An infinite triangular sheet of F, with a cell of 2.2 bohr and model ions

The sheet has two axes of 2.2 bohr at 120°, and each cell holds F at (0, 0, 0), given as two fractions of those axes and a height z in bohr. The atoms are clamped model ions, with Z = 7, r_c = 0.49 for F. They repel as point charges, and attract an electron by −Z[erf(2r/r_c + 2) + erf(2r/r_c − 2)]/2r. Electrons, N = 7 per cell, move in all of three-dimensional space with kinetic energy p²/2 and repulsion 1/r (atomic units). Bound the ground-state energy per cell, e, in the limit of large periodic supercells. Then do the same for a second geometry (triangular sheet), with N = 7. That sheet has two axes of 3.9 bohr at 120°, and each cell holds F at (0, 0, 0), given as two fractions of those axes and a height z in bohr.

Bounds are rounded outwards (lower ones down, upper ones up). Gaps, percentages and bounds on energy differences come from the printed numbers.

From below. Replace the repulsion by erf(r/s)/r with s = 0.72, which is smaller and has a positive Fourier transform. Its energy then lies above its tangent at any reference charge (Onsager). Neutralize each ion by Gaussian clouds ∝ exp(−r²/w²), with the charges 5.6 (w = 1) + 1.4 (w = 2.5). The electrons become independent, and a cloud of charge q adds q erf(r/√(w² + s²))/r to its ion's potential, which makes it short-ranged:

r | 0.2 | 0.4 | 0.9 | 1 | 2
F | 4.0 | 0.28 | −2.8 | −2.2 | −0.25

The constants per cell are −N/(s√π) = −5.485 for the electrons' self-energy, −14.630 for the clouds', and 10.212 from the leftover repulsions Σqq′ erfc(d/√(w² + w′² + s²))/d between sites at distance d. They come from these pairs, at unrounded d:

pair | d | number per cell | energy
F–F | 2.200 | 3 | 8.825
F–F | 3.811 | 3 | 0.882
F–F | 4.400 | 3 | 0.388
F–F | 5.821 | 6 | 0.096
F–F | 6.600 | 3 | 0.014
others | – | – | 0.007

Neumann walls can only lower the levels, so cut space at a centred slab of thickness 8. Outside it the potential exceeds −0.053, so nothing there lies below the Fermi level, −0.0604. Each screened ion's potential is negative from the walls on, so adding its mirror images lowers the potential inside and makes it periodic. Those bands are certified with 553 cosine and plane waves, where a Schur complement for the others costs 0.0064, and on 225 k-points, where concavity in k costs 0.056. With both allowances they sum to at least −9.426, and the occupied ones, with all but the farthest waves' part of that complement, are:

band | parity | near k = 0 | sampled range | electrons | energy
1 | even in z | −3.332 | −3.332 to −1.635 | 2 | −5.190
2 | even in z | −0.422 | −1.860 to −0.155 | 2 | −1.932
3 | odd in z | −1.625 | −1.625 to 0.011 | 1.98 | −1.764
4 | even in z | 0.226 | −1.315 to 0.566 | 0.96 | −0.473
5 | odd in z | −0.072 | −0.154 to 0.705 | 0.06 | −0.009
The energies total −9.368. Concavity, the farthest waves and rounding take off another 0.058.

From above. Take Bloch orbitals that vanish on the walls (522 waves, periodic parts frozen around each of 64 k-points). Confining the electric field to the slab can only raise its energy (Thomson), which bounds the electrostatics by an Ewald sum over mirror images, whose cores only repel. The freezing damps exchange at separation r by no more than a factor 1 − (r/8.3)², and what lies beyond is negative and dropped.

trial state | kinetic | ions and Hartree ≤ | exchange ≤ | e ≤ | time
unpolarized | 13.621 | −24.214 | −4.066 | −14.65 | 8 s

The lower bound depends on the clouds as follows, each with its own s. The sums list the three constants in the order above, and gaps are relative to the trial state's exchange energy.

clouds | s | constants + bands | e ≥ | gap to −14.65, over 4.066 | time
points (w = 0) | 1.4 | −2.821 − 19.747 + 1.760 − 5.626 | −26.44 | 290% | 0.4 s
7 (w = 1.3) | 0.72 | −5.485 − 14.002 + 7.990 − 7.957 | −19.46 | 118% | 0.4 s
5.6 (w = 1) + 1.4 (w = 2.5) | 0.72 | −5.485 − 14.630 + 10.212 − 9.426 | −19.33 | 115% | 0.4 s

At fixed clouds, s trades two losses, measured here in the best trial state: the dropped repulsion erfc(r/s)/r, mirror images included, and the energy of the density's fluctuations about its mean.

s | dropped repulsion | fluctuations | constants + bands | e ≥
0.32 | 0.334 | 8.56 | −12.342 − 15.776 + 8.972 − 5.305 | −24.46
0.5 | 0.875 | 4.43 | −7.899 − 15.335 + 9.402 − 6.630 | −20.47
0.72 | 1.96 | 2.43 | −5.485 − 14.630 + 10.212 − 9.426 | −19.33
0.9 | 3.21 | 1.65 | −4.388 − 13.974 + 11.125 − 12.699 | −19.94
1.1 | 4.95 | 1.15 | −3.590 − 13.215 + 12.405 − 17.104 | −21.51

The walls can also be moved in. The spreads are the electrons' uncertified rms z.

slab | potential outside ≥ | e ≥ (Neumann) | spread | e ≤ (Dirichlet) | spread
5 | −0.51 | −19.95 | some at the floor | −14.33 | 0.816
6 | −0.25 | −19.47 | some at the floor | −14.55 | 0.865
8 | −0.053 | −19.33 | 0.883 | −14.65 | 0.917

So −19.33 ≤ e ≤ −14.65, a gap of 0.669 per electron. Per cell it is 115% of the trial exchange energy and 32% of the upper bound's size. Narrowing the slab to 5 costs 0.62 below and 0.32 above, and there the proved floor outside, which is not sharp, limits the Fermi level. At s = 0.72 the two losses make up 41.9% and 51.9% of the gap, and the band sum's allowances 1.3%, which leaves 4.9% for the rest.

The second sheet. With s = 1 and the clouds 3.7 (w = 0.98) + 3.3 (w = 1.6), the pair terms include 0.407 from 3 F–F at 3.900. In a slab of 8, the floor outside is −0.0026 and the bands fill to −0.0431:

band | parity | near k = 0 | sampled range | electrons | energy
1 | even in z | −1.463 | −1.463 to −1.332 | 2 | −2.760
2 | even in z | 0.045 | −0.461 to 0.045 | 1.83 | −0.655
3 | even in z | 0.106 | −0.354 to 0.106 | 1.17 | −0.169
4 | odd in z | −0.338 | −0.338 to −0.111 | 2 | −0.403
The energies total −3.987. Concavity, the farthest waves and rounding take off another 0.050.

trial state | kinetic | ions and Hartree ≤ | exchange ≤ | e ≤ | time
unpolarized | 7.862 | −22.606 | −3.043 | −17.78 | 8 s

clouds | s | constants + bands | e ≥ | gap to −17.78, over 3.043 | time
points (w = 0) | 1.6 | −2.468 − 17.278 + 0.021 − 3.751 | −23.48 | 187% | 2 s
7 (w = 1.2) | 1 | −3.949 − 14.035 + 0.193 − 3.302 | −21.10 | 109% | 1 s
3.7 (w = 0.98) + 3.3 (w = 1.6) | 1 | −3.949 − 13.483 + 0.408 − 4.037 | −21.07 | 108% | 1 s

s | dropped repulsion | fluctuations | constants + bands | e ≥
0.45 | 0.275 | 5.97 | −8.776 − 15.104 + 0.223 − 1.548 | −25.21
0.7 | 0.677 | 3.09 | −5.642 − 14.448 + 0.281 − 2.269 | −22.08
1 | 1.38 | 1.70 | −3.949 − 13.483 + 0.408 − 4.037 | −21.07
1.2 | 1.97 | 1.23 | −3.291 − 12.798 + 0.540 − 5.713 | −21.27
1.5 | 2.99 | 0.819 | −2.633 − 11.781 + 0.837 − 8.469 | −22.05

slab | potential outside ≥ | e ≥ (Neumann) | spread | e ≤ (Dirichlet) | spread
5 | −0.11 | −21.25 | some at the floor | −17.53 | 0.827
6 | −0.034 | −21.12 | 0.943 | −17.71 | 0.885
8 | −0.0026 | −21.07 | 0.933 | −17.78 | 0.945

So −21.07 ≤ e ≤ −17.78, a gap of 0.470 per electron. Per atom, the second energy minus the first lies between −6.42 and 1.55, though the upper bounds alone differ by −3.13.